Completing the square for H₈⁷⁺ as a centred hexagonal pyramid

Nucleus 1 (charge 1) is at (0,0,0); nuclei 2–7 (charge 1) are at height z = 0, 2 from the z axis, at azimuths 0°, 60°, …, 300°; nucleus 8 (charge 1) is at (0,0,2.4). They are held fixed. An electron in ℝ³, at distances r₁, …, r₈ from them, has H = −½Δ − 1/r₁ − … − 1/r₈ in atomic units. We bound its ground energy E from below by an inequality that holds point by point.

Bounds are rounded outwards (lower ones down, upper ones up), and the proved floor on W also leaves a small margin. Gaps, and the percentages of them closed, come from the printed numbers.

For any real vector field F, ‖∇ψ + Fψ‖² ≥ 0 shows that E is at least the infimum of W = V + ½div F − ½|F|², V being H's potential. With unit vectors uᵢ pointing away from the nuclei, div uᵢ = 2/rᵢ. So F = u₁ + u₂ + u₃ + u₄ + u₅ + u₆ + u₇ + u₈ cancels V exactly, but reaches |F| = 8 far away and proves only E ≥ −32.

The point group C₆v makes the sites within {2–7} equivalent. The distances are
site | to 1 | to 2 | to 3 | to 4 | to 5 | to 6 | to 7 | to 8
1 | 0 | 2 | 2 | 2 | 2 | 2 | 2 | 2.4
2 | 2 | 0 | 2 | 3.46 | 4 | 3.46 | 2 | 3.12
8 | 2.4 | 3.12 | 3.12 | 3.12 | 3.12 | 3.12 | 3.12 | 0

Keep those cusps but let F = Σ fᵢuᵢ weaken with tᵢ = rᵢ/(rᵢ + 2). Then V + ½div F = Σ [(fᵢ − Zᵢ)/rᵢ + ½uᵢ·∇fᵢ], Zᵢ being the charges. Tuning the coefficients, and then searching among round ones nearby, gives
f₁ = 1 − 0.4t₁ + 1.5t₁² + 2.1t₁(t₂+t₃+t₄+t₅+t₆+t₇) + 0.3t₁t₈,
f₂ = 1 − 3.1t₂ − 4.1t₂² + 1.2t₂t₁ + 1.1t₂(t₃+t₇) + 0.6t₂(t₄+t₆) − 0.6t₂t₅ + 0.4t₂t₈,
f₈ = 1 − 0.1t₈ − 2t₈² + 0.9t₈t₁ − 0.2t₈(t₂+t₃+t₄+t₅+t₆+t₇),
and the others by symmetry. Far away every t is 1, so Σ fᵢ = 15 + 6×(−1.8) + (−1.4) = 2.8 and W = −3.92. At some nearer points, in floating point, with W from the two rounded columns before it:
point | all tᵢ | all fᵢ | V + ½div F | ½F² | W
centroid | 0.13 0.50 0.50 0.50 0.50 0.50 0.50 0.51 | 1.82 −0.71 −0.71 −0.71 −0.71 −0.71 −0.71 0.18 | −3.440 | 0.517 | −3.957
midway 1–2 | 0.33 0.33 0.46 0.57 0.60 0.57 0.46 0.57 | 3.19 0.17 −0.43 −0.92 −0.99 −0.92 −0.43 0.13 | −3.647 | 0.243 | −3.890
midway 2–3 | 0.46 0.33 0.33 0.57 0.64 0.64 0.57 0.60 | 4.23 0.22 0.22 −0.89 −1.10 −1.10 −0.89 0.11 | −3.355 | 0.520 | −3.875
midway 1–8 | 0.38 0.54 0.54 0.54 0.54 0.54 0.54 0.38 | 3.65 −0.72 −0.72 −0.72 −0.72 −0.72 −0.72 0.57 | −3.264 | 0.362 | −3.626
midway 2–8 | 0.44 0.44 0.51 0.59 0.62 0.59 0.51 0.44 | 4.18 −0.20 −0.56 −0.94 −1.02 −0.94 −0.56 0.46 | −3.132 | 0.780 | −3.912
At a nucleus W stays finite, but can depend on the direction of approach: −3.69 ± 0.10 at 1, −3.66 ± 0.26 at 2 and −3.32 ± 0.61 at 8. The lowest value that a search finds is −4.030, at the distances 2.2, 0.26, 2.1, 3.7, 4.2, 3.7, 2.1, 3.3 from the nuclei. Points prove nothing between them, so interval arithmetic covers space, up to symmetry, with about 100000 boxes, and proves W ≥ −4.04 in all of them and beyond. Hence E ≥ −4.04.

W is concave in the coefficients, so tuning them is a convex problem. The proved floors below come from unrounded coefficients, tuned with a penalty on their size and a margin far away to spare boxes; the last column is the optimum without those, on sample points and uncertified. If ten million boxes give no proof, the penalty is raised, and the table counts only the last try. Gaps are measured from the top of −3.9054 ≤ E ≤ −3.9034, which 17 Sturmian shells give in 2.4 s.
terms in fᵢ | coefficients | E ≥ | gap/(−E) | boxes | time | optimum
tᵢ | 3 | −5.29 | 36% | 2000 | 0.2 s | −5.22
up to tᵢ² | 6 | −4.84 | 24% | 30000 | 0.3 s | −4.81
up to tᵢ⁴ | 12 | −4.18 | 7.1% | 100000 | 0.6 s | −4.14
up to tᵢ², tᵢtⱼ | 15 | −3.975 | 1.8% | 3000000 | 23 s | −3.966
up to tᵢ³, tᵢtⱼ | 18 | −3.951 | 1.2% | 5000000 | 36 s | −3.946
up to tᵢ⁴, tᵢtⱼ, tᵢ²tⱼ, tᵢtⱼ² | 39 | −3.922 | 0.48% | 9000000 | 62 s | −3.909

From the optimum −4.81, two more powers of tᵢ close 74% of the gap, and the products tᵢtⱼ instead close 93%. Leaving out one product and its symmetric partners lowers the optimum −3.966 to −4.015 for t₁t₂ (2 apart) and −3.982 for t₁t₈ (2.4 apart), but widens the fourth row's optimal gap by under a fifth for t₂t₃ (2 apart), t₂t₄ (3.46 apart), t₂t₅ (4 apart) or t₂t₈ (3.12 apart).